Is there a gap in a chain of 3 species with biased exchange?

Each site of an infinite chain has the states |0⟩, |1⟩, |2⟩, and H = Σhᵢ, where hᵢ acts on 2 consecutive sites as P₁ + P₂ + P₃, with orthogonal projectors on
P₁: 2|01⟩ − 3|10⟩
P₂: 2|02⟩ − 3|20⟩
P₃: 2|12⟩ − 3|21⟩
Bound Δ, the infimum of the positive spectrum over all finite defects and domain walls between zero-energy states.

All bounds are rounded outwards (lower ones down, upper ones up). The factor after “at least” comes from the printed bounds, and is rounded down.

The moves conserve the counts N(1) and N(2). Up to period 3, the repeating patterns on which no term acts are 0, 1 and 2.

Upper bounds. H maps a finite defect in such patterns only to other shapes and positions of it, and any positive level among these is at least Δ (z is the Bloch phase per step, tried at ±1). A search of hundreds of defects for low levels gave this example:
- …000 1 000… only hops, in steps of 1. On it 13H = 13 − 6z − 6z⁻¹. At z = 1 this is 1/13.

On 3 sites, h₁+h₂ splits the strings on which it acts into connected classes:
001 010 100 (and 5 more with this spectrum): [[4,−6,0], [−6,13,−6], [0,−6,9]]/13, eigenvalues 0, 7/13, 19/13
012 021 102 120 201 210: [[8,−6,−6,0,0,0], [−6,13,0,0,−6,0], [−6,0,13,−6,0,0], [0,0,−6,13,0,−6], [0,−6,0,0,13,−6], [0,0,0,−6,−6,18]]/13, eigenvalues 0, 7/13 (×2), 19/13 (×2), 2

Lower bounds. Let εₘ be the least nonzero level of m consecutive terms with open ends. Terms more than 1 apart commute, so their products are ≥ 0, and ‖h‖ ≤ 1. Squaring the block and adding its translates, as Knabe did, then gives Δ ≥ (mεₘ − 1)/(m − 1). A semidefinite program also finds a γ for which H² − γH splits into positive m-term pieces and positive distant products, so Δ ≥ γ.
m | largest matrix | εₘ ≥ | in the class of | Knabe | unknowns in the program | γ | seconds
2 | 6 | 7/13 | 001 | 1/13 | 3 | 1/13 | 0.04
3 | 12 | 0.3472 | 0001 | 0.0208 | – | not run | <0.01
4 | 30 | 0.2532 | 00001 | 0.00426 | – | not run | 0.02
5 | 90 | 0.2005 | 000001 | 0.000625 | – | not run | 0.05
6 | 210 | 0.1683 | 0000001 | 0.00196 | – | not run | 0.2

A short certificate, checked exactly, is M = {h₁,h₂} + (6/13)h₁ + (6/13)h₂ ≥ 0, with h² = h. The anticommutators have total weight 1 at distance 1, as in H², and farther terms commute and have products ≥ 0. So the translates of M add up to at most H² − (1/13)H, and Δ ≥ 1/13. On each class of connected states on which a term acts, M is
001 010 100 (and 5 more with this spectrum): [[24,−60,36], [−60,150,−90], [36,−90,54]]/169, eigenvalues 0 (×2), 228/169
012 021 102 120 201 210: [[80,−84,−84,36,36,0], [−84,150,36,0,−114,36], [−84,36,150,−114,0,36], [36,0,−114,150,36,−144], [36,−114,0,36,150,−144], [0,36,36,−144,−144,270]]/169, eigenvalues 0 (×3), 228/169 (×2), 38/13

The certificate meets the defect's level, so Δ = 1/13 exactly. The level ε₆ exceeds Δ by a factor of at least 2.1.